Casimir inequalities for a spin-½ Heisenberg strip with five sites and one octagon per cell

Each cell n ∈ ℤ has spins aₙ, bₙ, cₙ, dₙ and fₙ of length ½ (ħ = 1), and

H = Σₙ [aₙ·bₙ + bₙ·cₙ + 2 (aₙ·dₙ + fₙ·cₙ₊₁ + cₙ·aₙ₊₁) + dₙ·fₙ].

Bound the ground-state energy per cell, e, in exact rationals by adding angular momenta.

Bounds and percentage ranges are rounded outwards (lower ends down, upper ends up), but a fraction's decimal after ≈ is rounded to the nearest. The gap and percentages come from the printed bounds.

Averaged over n, let x = ⟨aₙ·bₙ + bₙ·cₙ⟩/2, y = ⟨aₙ·dₙ + fₙ·cₙ₊₁⟩/2, z = ⟨cₙ·aₙ₊₁⟩ and u = ⟨dₙ·fₙ⟩, so that e = 2x + 4y + 2z + u. A block here is two groups of spins, with one coupling inside each and one between them. The pairs in a group of total length A add up to [A(A + 1) − Σs(s + 1)]/2, and groups of lengths A ≥ B have a scalar product in [−B(A + 1), AB]. A block's lowest level, averaged over its images under the lattice's symmetries, is a linear inequality on the means, and a linear program combines these.

Single bonds give x ≥ −3/4, y ≥ −3/4, z ≥ −3/4 and u ≥ −3/4, so e ≥ −3/2 − 3 − 3/2 − 3/4 = −27/4 = −6.75.

Blocks of three spins:
- a₁·(b₁ + d₁) ≥ −½×(1 + 1), so x + y ≥ −1 (the last optimum had −3/2).
- c₁·(b₁ + a₂) ≥ −½×(1 + 1), so x + z ≥ −1 (was −3/2).
- a₂·(c₁ + d₂) ≥ −½×(1 + 1), so y + z ≥ −1 (was −3/2).
- d₁·(a₁ + f₁) ≥ −½×(1 + 1), so y + u ≥ −1 (was −3/2).
Then e = (3/2)(x + y) + (1/2)(x + z) + (3/2)(y + z) + (y + u) ≥ −3/2 − 1/2 − 3/2 − 1 = −9/2 = −4.5. An optimal point is x = −1/2, y = −1/2, z = −1/2, u = −1/2.

Blocks of four spins:
- a₂·(c₁ + b₂ + d₂) ≥ −½×(3/2 + 1), so x + y + z ≥ −5/4 (was −3/2).
Then e = (x + y) + (x + y + z) + (y + z) + (y + u) ≥ −1 − 5/4 − 1 − 1 = −17/4 = −4.25. An optimal point is x = −1/4, y = −3/4, z = −1/4, u = −1/4. Such blocks of five or six gain nothing in x, y, z and u alone.

All two-group blocks of up to six among seven consecutive spins (ordered a₁, b₁, c₁, d₁, f₁, a₂, …), with 18 unknowns, stay at −17/4.

From above, take products of blocks in which two groups at full length are coupled to their least total spin. The projection theorem gives the moments, and a bond between blocks has their product. Periods of 1 and 2 cells were searched.
- Single spins, repeated every two cells: point a₁, c₁, f₁, b₂, d₂ up and b₁, d₁, a₂, c₂, f₂ down. Then x = −1/4, y = −1/4, z = −1/4 and u = −1/4, so e ≤ −9/4 = −2.25.
- Pairs, repeated every cell: couple a₁ with d₁ to a singlet, so that ⟨a₁·d₁⟩ = −3/4; likewise f₁ with c₂; point b₁ up. Then x = 0, y = −3/4, z = 0 and u = 0, so e ≤ −3.
- Up to five spins, repeated every two cells: couple a₁ with d₁ to a singlet, so that ⟨a₁·d₁⟩ = −3/4; likewise f₁ with c₂; couple b₂ + d₂ (spin 1) with a₂ to total spin ½, pointing down, so that, for example, ⟨a₂·b₂⟩ = −1/2, ⟨bᶻ₂⟩ = −1/3 and ⟨aᶻ₂⟩ = 1/6; likewise f₂ + b₃ with c₃, pointing up. Then x = (2×0 − 2×1/2)/4 = −1/4, y = (−2×3/4 − 2×1/2)/4 = −5/8, z = (−1/36 + 0)/2 = −1/72 and u = (0 − 1/9)/2 = −1/18, so e ≤ −37/12 ≈ −3.0833.

Numerically, locally translation-invariant density matrices on 11 spins certify e ≥ −3.738 (0.6 s for the best cluster tried), and a matrix-product state of bond dimension 32 certifies e ≤ −3.631 (1 s). The gap between the rational bounds −17/4 and −37/12 is 1.167, about 32% of |e| ≈ 3.631. By the numerical bounds, the rational lower bound's own error is 43 to 54% of that gap.

The matrix-product state has x = −0.2975, y = −0.5534, z = −0.2841 and u = −0.2551 (uncertified). Its excess over −17/4 is the sum of each inequality's slack times its multiplier:

inequality | slack | multiplier | product
x + y ≥ −1 | 0.1491 | 1 | 0.1491
x + y + z ≥ −5/4 | 0.1150 | 1 | 0.1150
y + z ≥ −1 | 0.1625 | 1 | 0.1625
y + u ≥ −1 | 0.1915 | 1 | 0.1915

These products, from the rounded means, add up to 0.6181.

With coupling J on the x and u bonds, e = 2Jx + 4y + 2z + Ju. Other blocks then matter too:
- b₁·(a₁ + c₁) ≥ −½×(1 + 1), so x ≥ −1/2.

J | optimal x, y, z, u | e ≥
0 to 4/3 | −1/4, −3/4, −1/4, −1/4 | −7/2 − (3/4)J
4/3 to 2 | −1/2, −1/2, −1/4, −1/2 | −5/2 − (3/2)J
2 to 8 | −1/2, −1/4, −1/2, −3/4 | −2 − (7/4)J